Two electrons in an oblate quantum dot

Two electrons in a trap with frequencies 1, 1 and 2.5 have the relative Hamiltonian H = p² + ¼[x² + y² + 6.25z²] + λ/r on ℝ³, in oscillator units, with λ = 2. E₁ ≤ E₂ ≤ … are its singlet levels that are even in z, with angular momentum 0 about that axis.

Bounds, including ρ, are rounded outwards (lower ones down, upper ones up). Gaps come from the printed numbers.

At λ = 0, the levels 2.5(i + ½) + (j + 1), with i even and j = 0, 2, …, begin with 2.25 at (0, 0), 4.25 at (0, 2), 6.25 at (0, 4), 7.25 at (2, 0) and 8.25 at (0, 6). The tangent 2/r ≥ 3/1.89 − r²/1.89³ takes 0.59248 off each squared trap frequency, leaving modes 2.37855 and 0.63837. So E₁ ≥ 3.414 from 1.58730 + 0.5 × 2.37855 + 1 × 0.63837 and E₂ ≥ 4.691 from 1.58730 + 0.5 × 2.37855 + 3 × 0.63837.

Trial functions are rᵏ Y(l, m = 0) exp(−0.4r²), with θ the angle from the z axis and |l| ≤ k ≤ D. H sends rᵏ to [l(l + 1) − k(k + 1)]rᵏ⁻² + λrᵏ⁻¹ + (1.6k + 2.4)rᵏ + (−0.39 + 1.3125 cos²θ)rᵏ⁺², and between l = 0, 2 and 4, cos²θ has diagonal 1/3, 11/21, 39/77 and couplings √(4/45) and √(16/245).

Levels rise with λ, and if Eₙ₊₁ ≥ ρ, a state with mean η < ρ and variance σ² proves Eₙ ≥ η − σ²/(ρ − η). So start from E₅ ≥ 8.25, and raise λ while the Ritz value of E₄ (D = 28) stays under that.
λ | Ritz values just below η | η − σ²/(ρ − η) | from here on
1.6 | 3.51, 5.26, 7.10 | 8.2137 − (8.4×10⁻¹¹)/(8.25 − 8.2137) | E₄ ≥ 8.213

At λ = 2, take ρ = 8.213. On the lowest three Ritz vectors, each negative eigenvalue μ of H − ρ against (H − ρ)² gives one of Lehmann's lower bounds ρ + 1/μ, from E₃ down. E₁'s gap is relative to its Coulomb shift 1.53.
D | functions | E₃ | E₂ | E₁ | σ² for E₁ | gap | time
4 | 9 | [5.52, 8.37] | [3.77, 5.71] | ≤ 3.791 | 0.089 | – | 7 ms
6 | 16 | [5.66, 7.62] | [4.21, 5.54] | [3.766, 3.780] | 0.013 | 0.92% | 10 ms
8 | 25 | [6.65, 7.38] | [5.473, 5.505] | [3.77852, 3.77888] | 0.0013 | 0.024% | 20 ms
12 | 49 | [7.286, 7.312] | [5.49931, 5.49962] | [3.7787825, 3.7787849] | 1.0×10⁻⁵ | 0.00016% | 30 ms
16 | 81 | [7.30964, 7.31005] | [5.4995661, 5.4995689] | [3.778784312, 3.778784327] | 5.9×10⁻⁸ | 9.8×10⁻⁷% | 50 ms
For E₁ alone, ρ = 4.691 would have served too. E₁'s trial state has weights 0.8427, 0.1435, 0.0128, 0.0010 in l = 0, 2, 4, 6, and under 0.0001 in each other l.